Be³⁺ in a spherical cavity: Temple and Lehmann bounds

In atomic units, H = −½∇² − 4/r acts in the 3D continuum region r < 4, with ψ = 0 at r = 4. Enclose E, the second level with ℓ = 3. Levels are counted within that sector.

Bounds, including intermediate ones, are rounded outwards (lower ones down, upper ones up). Gaps and percentages come from the printed numbers.

If E < ρ ≤ E₃, the third level, then (H − E)(H − ρ) ≥ 0. That gives Temple's E ≥ ⟨H⟩ − variance/(ρ − ⟨H⟩) whenever ⟨H⟩ < ρ. Removing the wall at r = 4 lowers every level, to the Coulomb level n = 3 + 3 = 6, so E₃ ≥ −4²/(2·6²) ≥ −0.2223. A share 0.29 of the kinetic energy holds −4/r above its level n = 4, −0.5/0.29. The other 0.71 sees the empty cavity, whose third level exceeds 5.863, so E₃ ≥ 0.71·5.863 − 0.5/0.29 ≥ 2.438. The tangent 4/r ≤ 3/r² + 4/3 turns the empty cavity's Bessel order 7/2 into 5/2. That function's third positive zero exceeds 12.322, so E₃ ≥ 12.322²/32 − 4/3 ≥ 3.411. Rounding down, take ρ = 3.4.

Put r = 4x and write the radial function as r³ f(x). On 0 < x < 1,
  Hf = [−x f″ − 8f′ − 32f]/(32x).
The measure is x⁸ dx, and f needs f(1) = 0. The first four basis functions are
  f₁ = 1 − x,  Hf₁ = −(3/4)/x + 1
  f₂ = x − x²,  Hf₂ = −(1/4)/x − 7/16 + x
  f₃ = x² − x³,  Hf₃ = −9/16 − (1/16)x + x²
  f₄ = x³ − x⁴,  Hf₄ = −(15/16)x + (3/8)x² + x³
i, j | ⟨fᵢ, fⱼ⟩ | ⟨fᵢ, Hfⱼ⟩ | ⟨Hfᵢ, Hfⱼ⟩
1, 1 | 1/495 | 1/1440 | 1/252
1, 2 | 1/660 | 1/1320 | 743/161280
2, 2 | 1/858 | 13/15840 | 299/55440
1, 3 | 1/858 | 1/1320 | 431/84480
2, 3 | 1/1092 | 113/137280 | 763/126720
3, 3 | 1/1365 | 5/6006 | 3721/549120
1, 4 | 1/1092 | 5/6864 | 29/5280
2, 4 | 1/1365 | 51/64064 | 7169/1098240
3, 4 | 1/1680 | 71/87360 | 237/32032
4, 4 | 1/2040 | 1/1248 | 3907/480480

The 2×2 secular equation 192ε² − 560ε − 13 = 0 has roots −0.023032 and 2.9397 (rounded up), so E ≤ 2.9397. Lehmann's vector, which maximizes the Temple bound, is near
  f = 3f₁ − 2f₂ = 3 − 5x + 2x²,
  Hf = −(7/4)/x + 31/8 − 2x,
with ⟨H⟩ = 91/960 ≈ 0.0948 and variance 0.4210. Subtracting 0.4210/3.305 ≈ 0.1274 gives E ≥ −0.033.
The 3×3 secular equation 24576ε³ − 216320ε² + 267904ε + 18109 = 0 has roots −0.064238, 1.5727 and 7.2937 (rounded up), so E ≤ 1.5727. Lehmann's vector is near
  f = 16f₁ − 39f₂ + 22f₃ = 16 − 55x + 61x² − 22x³,
  Hf = −(9/4)/x + 331/16 − (323/8)x + 22x²,
with ⟨H⟩ = 6317/3824 ≈ 1.6519 and variance 0.5337. Subtracting 0.5337/1.748 ≈ 0.3053 gives E ≥ 1.346.
The 4×4 secular equation 33792ε⁴ − 650496ε³ + 2687440ε² − 2523976ε − 181713 = 0 has roots −0.067119, 1.4658, 3.9250 and 13.927 (rounded up), so E ≤ 1.4658. Lehmann's vector is near
  f = 136f₁ − 448f₂ + 468f₃ − 159f₄ = 136 − 584x + 916x² − 627x³ + 159x⁴,
  Hf = 10/x + 275/4 − (5251/16)x + (3267/8)x² − 159x³,
with ⟨H⟩ = 350931/238412 ≈ 1.47195 and variance 0.01745. Subtracting 0.01745/1.928 ≈ 0.00905 gives E ≥ 1.46290.

More polynomials close the gap, which is given relative to Δ = E₃ − E ≈ 2.23:
functions | Ritz upper | Temple with Ritz's vector | Lehmann lower | gap/Δ | seconds
2 | 3.0 | −35.2 | −0.1 | 1.4 | 0.003
3 | 1.58 | 0.55 | 1.35 | 0.10 | 0.003
4 | 1.4658 | 1.4427 | 1.4630 | 0.0013 | 0.003
5 | 1.4652 | 1.4614 | 1.4639 | 5.8e-4 | 0.005
7 | 1.46491002 | 1.46490903 | 1.46490950 | 2.3e-7 | 0.008
9 | 1.464909971736 | 1.464909971342 | 1.464909971636 | 4.5e-11 | 0.01

The lower bound that each floor gives, with four functions (the last is min Hψ/ψ for a polynomial with two nodes):
floor | ρ | Lehmann
free atom | −0.2223 | no bound
shared kinetic energy | 2.438 | 1.45666
inverse-square tangent | 3.411 | 1.46313
local energy | 3.69 | 1.46439
At ρ = 3.4, raising the lower bound from 1.4630 to 1.464909971636 closes 68% of the 4-function gap.

Local-energy bounds on the same level as the outer wall moves:
outer wall's r | lower | upper
2.8 | 4.1990 | 4.1991
3.6 | 2.0542 | 2.0543
4 | 1.4649 | 1.4650
5.2 | 0.5084 | 0.5085